Casimir bounds for spins 3/2 on a butterfly

All 4 sites have spin s = 3/2. H = Σ J Sᵢ·Sⱼ over 5 bonds:
J = 1 on 1–2, 1–3, 1–4, 2–3, 2–4
Bound E₀, the lowest of its 256 energies, by splitting H into solvable pieces.

Bounds are rounded outwards (lower ones down, upper ones up). Gaps come from the printed bounds.

If H is a sum of pieces, E₀ is at least the sum of their lowest eigenvalues. S(A) sums the spins on the sites A, so S(A)² = Σ s(s+1) + 2Σ Sᵢ·Sⱼ. Two such spins of sizes a and b, coupled to c (written a ⊗ b → c), have S(A)·S(B) = [c(c+1) − a(a+1) − b(b+1)]/2. Images are under the 4 symmetries generated by (3 4) and (1 2).

Minimizing each bond, E₀ ≥ −5×(3/2)×(3/2 + 1) = −18.75. That would need S₁·S(2,3,4) = −3×3.75 = −11.25, below its minimum −8.25.

A star is a site with some of its neighbours. A linear program shares the couplings among stars:
  0.5 S₁·S(2,3,4) ≥ −0.5×(3/2)×(9/2 + 1) = −4.125; likewise S₂·S(1,3,4)
  0.5 S₁·S(3,4) ≥ −0.5×(3/2)×(3 + 1) = −3; likewise S₂·S(3,4)
Pairs in several pieces get their full J: 2×0.5 = 1 on 1–2, 1–3 (and pairs equivalent by symmetry). So E₀ ≥ −2×4.125 − 2×3 = −14.25. No weights do better: ⟨Sᵢ·Sⱼ⟩ = −2.25 on 1–2; −3 on 1–3, 1–4, 2–3, 2–4 obeys all such inequalities at this energy. But it makes S(1,2,3)² = 11.25 + 2×(−2.25 − 2×3) = −5.25, below its minimum 0.75.

Adding triangles:
  0.25 S(1,2,3)² ≥ 0.25×(1/2)×(3/2) = 0.1875; likewise S(1,2,4)²
  0.5 S₃·S(1,2) ≥ −0.5×(3/2)×(3 + 1) = −3; likewise S₄·S(1,2)
Pairs in several pieces get their full J: 2×0.5 = 1 on 1–2, 1–3 (and pairs equivalent by symmetry). Subtract the squares' s(s+1) terms, 1.5×3.75 = 5.625. So E₀ ≥ 2×0.1875 − 2×3 − 5.625 = −11.25. Bicliques such as S(1,2)·S(3,4) gain nothing.

S(A)², S(B)² and S(A)·S(B) commute, so mixed pieces are solvable too, bonded or not:
  S(1,2)·S(3,4) + 0.5 S(1,2)² is least at 3 ⊗ 3 → 0: (−12) + 0.5×12 = −6
Subtract the squares' s(s+1) terms, 1×3.75 = 3.75. So E₀ ≥ −6 − 3.75 = −9.75.

Any state's mean energy bounds E₀ from above. A collinear state with 3, 4 down frustrates 1–2 and gives −4×2.25 + 2.25 = −6.75. In a coupled state Sᵢ acts as gᵢS(A) (projection theorem), with g = 1 at first. Joining A to B adds the energy K times the product S(A)·S(B), where K = Σ J gᵢgⱼ over the bonds between them:
  Align S(1,2) to 3: g = 1/2, inner bonds 1×2.25 = 2.25.
  Align S(3,4) to 3: g = 1/2.
  S(1,2) with S(3,4), 3 ⊗ 3 → 0: product (0 − 12 − 12)/2 = −12, K = 4×1×(1/2)×(1/2) = 1, energy −12.
So E₀ ≤ 2.25 − 12 = −9.75, with S = 0.

method | certified E₀ | relative gap to −9.7500
5 bonds | ≥ −18.7500 | 92%
+ 10 stars | ≥ −14.2500 | 46%
+ 2 triangles | ≥ −11.2500 | 15%
+ 1 biclique | ≥ −11.2500 | 15%
1 piece as above | ≥ −9.7500 | 0
SDP, ⟨O†O⟩ ≥ 0 for O linear in the spins (3 moments, <0.1 s) | ≥ −11.2501 | 15%
SDP, O quadratic (12 moments, <0.1 s) | ≥ −9.75001 | <0.001%
collinear | ≤ −6.7500 | 31%
coupled | ≤ −9.7500 | 0

The bounds meet: E₀ = −9.75 exactly, and the coupled state minimizes every piece of the last split at once.